Barta's bound for the Heisenberg model on a 16-site fragment of the honeycomb lattice

For 16 spins 1/2, H = Σ Sᵢ·Sⱼ over 17 bonds: 1–3, 2–3, 2–4, 3–5, 4–7, 5–8, 6–9, 7–8, 7–10, 8–11, 9–10, 9–12, 10–13, 12–14, 13–15, 14–15, 14–16. Bound the lowest energy E with total Sᶻ = 0, and the step from E to the lowest energy with Sᶻ = 1.

Bounds are rounded outwards (lower ones down, upper ones up) unless marked “about”. Errors and the step's range come from the printed bounds.

Rotating the sublattice {1,2,5,7,9,11,13,14} by π about z (Marshall) makes every exchange element −1/2, so E ≥ min Hψ/ψ for any ψ > 0 on the 12,870 configurations with 8 spins down. By Lieb–Mattis the ground state has spin (8 − 8)/2 = 0, so E is its energy. If a counts antiparallel bonds, ψ = 1 has Hψ/ψ = 4.25 − a. As a is at most 17 and averages 17×2×8×8/(16×15) = 136/15, −12.75 ≤ E ≤ −4.816.

Take ψ = tᵃ with t = 1.37. Exchanging an antiparallel bond's spins adds −½t^(the change in a) to the diagonal energy. The worst configuration at each a:
a | configurations | down spins of the worst | Hψ/ψ
17 | 2 | {1,2,5,7,9,11,13,14} | −4.25 − ½(6t⁻² + 8t⁻³ + 3t⁻⁴) ≥ −7.830
15 | 24 | {1,4,5,7,9,11,13,14} | −3.25 − ½(t² + 1 + t⁻¹ + 6t⁻² + 5t⁻³ + t⁻⁴) ≥ −7.766
14 | 124 | {1,2,5,7,9,10,11,14} | −2.75 − ½(t³ + 1 + 3t⁻¹ + 5t⁻² + 4t⁻³) ≥ −7.741
13 | 384 | {1,2,6,7,8,12,13,14} | −2.25 − ½(2t + 5 + 4t⁻¹ + 2t⁻²) ≥ −8.113
12 | 876 | {2,3,6,7,10,11,14,15} | −1.75 − ½(2t + 8 + 2t⁻¹) ≥ −7.850
11 | 1660 | {2,3,5,9,10,11,13,14} | −1.25 − ½(t⁴ + 2t² + t + 3 + t⁻¹ + t⁻² + 2t⁻³) ≥ −8.094
10 | 2308 | {1,2,5,9…13} | −0.75 − ½(t⁴ + t³ + 2t² + 2 + t⁻¹ + t⁻² + 2t⁻³) ≥ −7.695
9 | 2504 | {1,4…8,14,15} | −0.25 − ½(t⁴ + 4t² + 2t + 2) ≥ −8.136
8 | 2134 | {2,3,5,9…13} | 0.25 − ½(t⁴ + t³ + 4t² + t + 1) ≥ −7.736
7 | 1548 | {1,2,3,9…13} | 0.75 − ½(t⁴ + 2t³ + 4t²) ≥ −7.337
6 | 864 | {2,3,5,6,9,10,13,15} | 1.25 − ½(t⁴ + 3t³ + 2t²) ≥ −6.246
5 | 340 | {1,3,5,6,9,10,13,15} | 1.75 − ½(t⁴ + 4t³) ≥ −5.155
4 | 84 | {1,3,5,6,8,9,11,12} | 2.25 − ½(2t⁴ + 2t³) ≥ −3.845
3 | 16 | {1…8} | 2.75 − ½(t⁴ + 2t²) ≥ −0.889
1 | 2 | {1…5,7,8,11} | 3.75 − ½(t⁴) ≥ 1.988
So E ≥ −8.136. Raising t worsens the row a = 9, and lowering it a = 13. Numerically, those values of a hold 2.2% and 21% of the true state's weight.

For comparison, H is the sum of the stars of 1, 2 and 3 bonds around {1,2,5,7,9,11,13,14}, with the minima −(1 + 2)/4, −(2 + 2)/4 and −(3 + 2)/4, so E ≥ −2×0.75 − 3×1 − 3×1.25 = −8.25.

The eigenvector certifies −6.93949 ≤ E ≤ −6.93948. Barta's and Rayleigh's bounds, each optimized, with parameters counted after symmetry and errors relative to that upper end:
  tᵃ (1 parameter): −8.115 (17%) and −6.653 (4.1%)
  a factor per bond (9 parameters, 0.1 s): −7.589 (9.4%) and −6.765 (2.5%)
  + pairs at distance 2 (21 parameters, 0.3 s): −7.455 (7.4%) and −6.829 (1.6%)
  + all pairs (56 parameters, 2 s): −7.195 (3.7%) and −6.888 (0.74%)
Rayleigh's best t is about 1.579, and at its unrounded value Barta's bound is about −11.3.

With 7 spins down, such functions give [−7.157, −6.849]. So by them alone the singlet–triplet gap lies between −7.157 + 6.888 = −0.269 and −6.849 + 7.195 = 0.346, which doesn't even show its sign. That sector's eigenvector certifies [−6.88803, −6.88802], and the two eigenvectors narrow the difference to [0.05145, 0.05147].